Four bosons in a triple well, in one dimension

Four bosons (ħ = m = 1) move in the continuum on the whole line, in the potential v(x) = −4.5 exp(−(x + 2.5)²) − 5 exp(−x²) − 4 exp(−(x − 2.5)²). They have the Rydberg-dressed repulsion w(r) = 2/[1 + (r/2)⁶]. E is the lowest level, and E′ the second level.

Bounds, including those on v and orbital energies, are rounded outwards (lower ones down, upper ones up). Gaps come from the printed numbers.

Cutting the line at ±12 with Neumann conditions can only lower E, and v ≥ −0.001 outside. With one, two, three or four particles out there, their repulsion dropped and the rest bounded as below, the energy is at least −8.655 − 0.001 = −8.656, −6.454 − 2 × 0.001 = −6.456, −3.722 − 3 × 0.001 = −3.725 or −4 × 0.001 = −0.004. So a lower bound for |x| < 12 holds on the whole line, up to −8.656.

Inside the cuts, orbitals 1 to 5 have energies of at least −3.722, −3.243, −2.844, −1.721, −1.079. Dropping w gives E ≥ −4 × 3.722 = −14.888.

A preliminary trial state gives E ≤ −9.48. Bazley's inequality w ≥ P[P(w + c)⁻¹P]⁻¹P − c holds for any projection P and shift c > 0. If P keeps the orbital products with energy under the cutoff −9.48 + 6c, all others stay at or above −9.48, and a finite matrix gives the bound. Projected singly, the pairs in the orbitals (1,1,1,1), even or odd under exchange, would trade means for harmonic means:
pair | number | ⟨w⟩ | 1/⟨1/(w + 0.02)⟩ − 0.02
(1,1) even | 6 | 1.889 | 1.503
First order is about −14.888 + 6 × 1.889 ≈ −3.554. The cutoff −9.36 keeps 105 states and gives −9.737. The best trial state's main configurations in the first eight orbitals have these uncertified weights.
orbitals | energy | in that matrix's lowest state | in the best trial state
(1,1,2,3) | −2 × 3.722 − 3.243 − 2.844 = −13.531 | 0.6422 | 0.6466
(1,2,2,3) | −3.722 − 2 × 3.243 − 2.844 = −13.052 | 0.0613 | 0.0822
(1,1,1,3) | −3 × 3.722 − 2.844 = −14.010 | 0.0511 | 0.0526
(1,1,3,5) | −2 × 3.722 − 2.844 − 1.079 = −11.367 | 0.0350 | 0.0306
(1,1,2,5) | −2 × 3.722 − 3.243 − 1.079 = −11.766 | 0.0323 | 0.0288
(1,1,3,4) | −2 × 3.722 − 2.844 − 1.721 = −12.009 | 0.0286 | 0.0247
(1,1,2,4) | −2 × 3.722 − 3.243 − 1.721 = −12.408 | 0.0282 | 0.0242
all others | – | 0.1213 | 0.1103

Rayleigh–Ritz with walls at ±12 gives upper bounds, and gaps are relative to w's effect, 5.38.
c | cutoff | Neumann states | lower | upper | gap | time
0.02 | −9.36 | 105 | −9.74 | −9.48 | 4.8% | 0.10 s
0.3 | −7.68 | 265 | −9.557 | −9.498 | 1.1% | 0.19 s
0.7 | −5.28 | 898 | −9.5171 | −9.5075 | 0.18% | 0.82 s
With fewer states, Neumann cuts at ±4 give −9.654 inside and −9.211 outside, and walls there give −9.370. Neumann cuts at ±6 give −9.518 inside and −8.650 outside, and walls there give −9.507. Altogether −9.5171 ≤ E ≤ −9.5075.

The same method encloses the other states.
state | bound without w (inside the cuts) | main orbitals and weight | lower | upper | minus E
second level | −14.409 | (1,2,2,3), 67% | −9.315 | −9.303 | [0.1925, 0.2141]
third level | −14.010 | (1,2,3,3), 78% | −8.971 | −8.959 | [0.5365, 0.5581]

Other repulsions give:
w | E | E′ − E (≥ 0 by definition)
0.2/[1 + (r/2)⁶] | [−13.81793, −13.81767] | [0.25449, 0.25502]
0.5/[1 + (r/2)⁶] | [−12.6577, −12.6565] | [0.2305, 0.2331]
1/[1 + (r/2)⁶] | [−11.4539, −11.4445] | [0.2902, 0.3085]
3/[1 + (r/2)⁶] | [−8.23, −7.98] | [0, 0.26]